The ground-state spin of Cu₈Mn₂ as a 10-site fragment of the simple cubic lattice

Sites 1…7, 9 are Cu²⁺ (s = 1/2); sites 8, 10 are Mn²⁺ (s = 5/2). H = Σ J Sᵢ·Sⱼ over 14 bonds (model values, cm⁻¹):
J = 30 on 2–8, 4–10, 5–8, 7–10, 8–9, 9–10
J = 20 on 2–3, 3–4, 5–6, 6–7
J = −10 on 1–3, 1–6, 3–9, 6–9
Without diagonalizing, which total spin from 0 to 9 has the least energy E(S)? M is the total Sᶻ.

Bounds are rounded outwards (lower ones down, upper ones up). Differences and the percentage come from the printed bounds.

Lieb–Mattis fails on the loop 2–3–9–8–2, with its 3 antiferromagnetic bonds. A best collinear state turns 2, 4, 5, 7, 9 down and frustrates 3–9, 6–9, for an energy −255 + 2×5 = −245 and |M| = 4.

S(A) sums the spins on the sites A, and a ⊗ b → c gives the sizes of two spins and of their sum. In a coupled state Sᵢ acts as gᵢS(A) (projection theorem), with g = 1 at first. Joining A to B adds the energy K times the product S(A)·S(B), where K = Σ J gᵢgⱼ over the bonds between them:
  Align S(1,3,6) to 3/2: g = 1/3, inner bonds −2×10×0.25 = −5.
  Align S(2,5) to 1: g = 1/2.
  Align S(4,7) to 1: g = 1/2.
  S(2,5) with S₈, 1 ⊗ 5/2 → 3/2: product (3.75 − 2 − 8.75)/2 = −3.5, K = 2×30×(1/2) = 30, energy −105; g scales by (2 − 3.5)/3.75 = −2/5 and 7/5.
  S(4,7) with S₁₀, 1 ⊗ 5/2 → 3/2: product (3.75 − 2 − 8.75)/2 = −3.5, K = 2×30×(1/2) = 30, energy −105; g scales by (2 − 3.5)/3.75 = −2/5 and 7/5.
  S(2,5,8) with S(4,7,10), 3/2 ⊗ 3/2 → 3: product (12 − 3.75 − 3.75)/2 = 2.25, K = 0, energy 0; g scales by 1/2 and 1/2.
  S(2,4,5,7,8,10) with S₉, 3 ⊗ 1/2 → 5/2: product (8.75 − 12 − 0.75)/2 = −2, K = 2×30×(7/10) = 42, energy −84; g scales by (12 − 2)/8.75 = 8/7 and −1/7.
  S(1,3,6) with S(2,4,5,7,8,9,10), 3/2 ⊗ 5/2 → 4: product (20 − 3.75 − 8.75)/2 = 3.75, K = 4×20×(−4/35)×(1/3) − 2×10×(−1/7)×(1/3) = −44/21, energy −55/7.
So min E ≤ −5 − 2×105 − 84 − 55/7 = −2148/7, with S = 4. A matrix-product state certifies E(4) ≤ −313.47. Any sector with a lower bound above that is out.

Split H − 93M into solvable pieces, whose minima add up to a lower bound. M′ is a piece's own M:
  −10 S₁·S₃ is least at 1/2 ⊗ 1/2 → 1: 10×(−0.25) = −2.5; likewise S₁·S₆
  20 S₂·S₃ − 20M′ is least at 1/2 ⊗ 1/2 → 0: 20×(−0.75) − 20×0 = −15; likewise S₃·S₄, S₅·S₆ and S₆·S₇
  −10 S₃·S₉ is least at 1/2 ⊗ 1/2 → 1: 10×(−0.25) = −2.5; likewise S₆·S₉
  18.5 S₈·S(2,5) − 46M′ is least at 5/2 ⊗ 1 → 3/2: 18.5×(−3.5) − 46×(3/2) = −133.75; likewise S₁₀·S(4,7)
  8 S₈·S(2,9) − 20M′ is least at 5/2 ⊗ 1 → 3/2: 8×(−3.5) − 20×(3/2) = −58; likewise S₈·S(5,9), S₁₀·S(4,9) and S₁₀·S(7,9)
  3.5 S₈·S(2,5,9) − 7M′ is least at 5/2 ⊗ 3/2 → 1: 3.5×(−5.25) − 7×1 = −25.375; likewise S₁₀·S(4,7,9)
  10.5 S₉·S(8,10) is least at 1/2 ⊗ 5 → 9/2: 10.5×(−3) = −31.5
Bonds in several pieces get their full J: 18.5 + 8 + 3.5 = 30 on 2–8; 10.5 + 2×8 + 3.5 = 30 on 8–9 (and bonds equivalent by symmetry). The pieces' fields total 0 on 1; 46 + 2×20 + 7 = 93 on 2, 4, 5, 7, 8, 10; 2×20 = 40 on 3, 6; 4×20 + 2×7 = 94 on 9. The field missing or in excess on single spins costs at most 93×(1/2) + 2×53×(1/2) + 1×(1/2) = 100. The sum is −2×2.5 − 4×15 − 2×2.5 − 2×133.75 − 4×58 − 2×25.375 − 31.5 − 100 = −751.75, so at M = S, E(S) ≥ −751.75 + 93S. That reaches −313.47 at S ≈ 4.71, and excludes S ≥ 5.

A moment bound minimizes ⟨H⟩ requiring only ⟨O†O⟩ ≥ 0 for spin polynomials O of a given degree (at degree 3, scalars and vectors on connected sites), and that S² acts as S(S+1) in the moments used. Optimality adds two facts about a sector's lowest state: ⟨[H, Sᵢ·Sⱼ×Sₖ]⟩ = 0, and ⟨[O, [H, O]]⟩ ≥ 0 for O = Σ c Sᵢ·Sⱼ. Certified bounds on E(S) (costs are for S = 4), with a dash where one wasn't run:
S | multiplets | degree 1 (17 moments, <0.1 s) ≥ | degree 2 (217, 0.1 s) ≥ | + optimality (217, 0.3 s) ≥ | + degree 3 (677, 0.7 s) ≥ | trial ≤
0 | 70 | −452.88 | −272.04 | – | – | –
1 | 182 | −477.07 | −288.50 | – | – | –
2 | 237 | −492.92 | −297.70 | – | – | –
3 | 245 | −510.00 | −306.97 | −306.69 | −306.35 | −306.30
4 | 219 | −507.10 | −313.87 | −313.67 | −313.49 | −313.47
5 | 163 | −449.11 | −243.64 | −242.75 | −237.96 | −237.64
The spins not listed are already excluded.

Degree 1 removes none; degree 2 removes S = 0 to 3. E(4) is enclosed to 0.02 cm⁻¹ (0.0064% of 313.47). So the ground state has S = 4, as the collinear state suggests. The lowest level of another spin lies between −306.35 + 313.47 = 7.12 and −306.3 + 313.49 = 7.19 cm⁻¹ higher.

Uncertified mean ⟨Sᶻᵢ⟩ at M = S = 4 in the last relaxation (trial state in brackets): 0.50 (0.50) on {1}, −0.34 (−0.34) on {2,4,5,7}, 0.48 (0.48) on {3,6}, 2.14 (2.14) on {8,10}, −0.36 (−0.36) on {9}. Over all sites they add up to M, apart from rounding.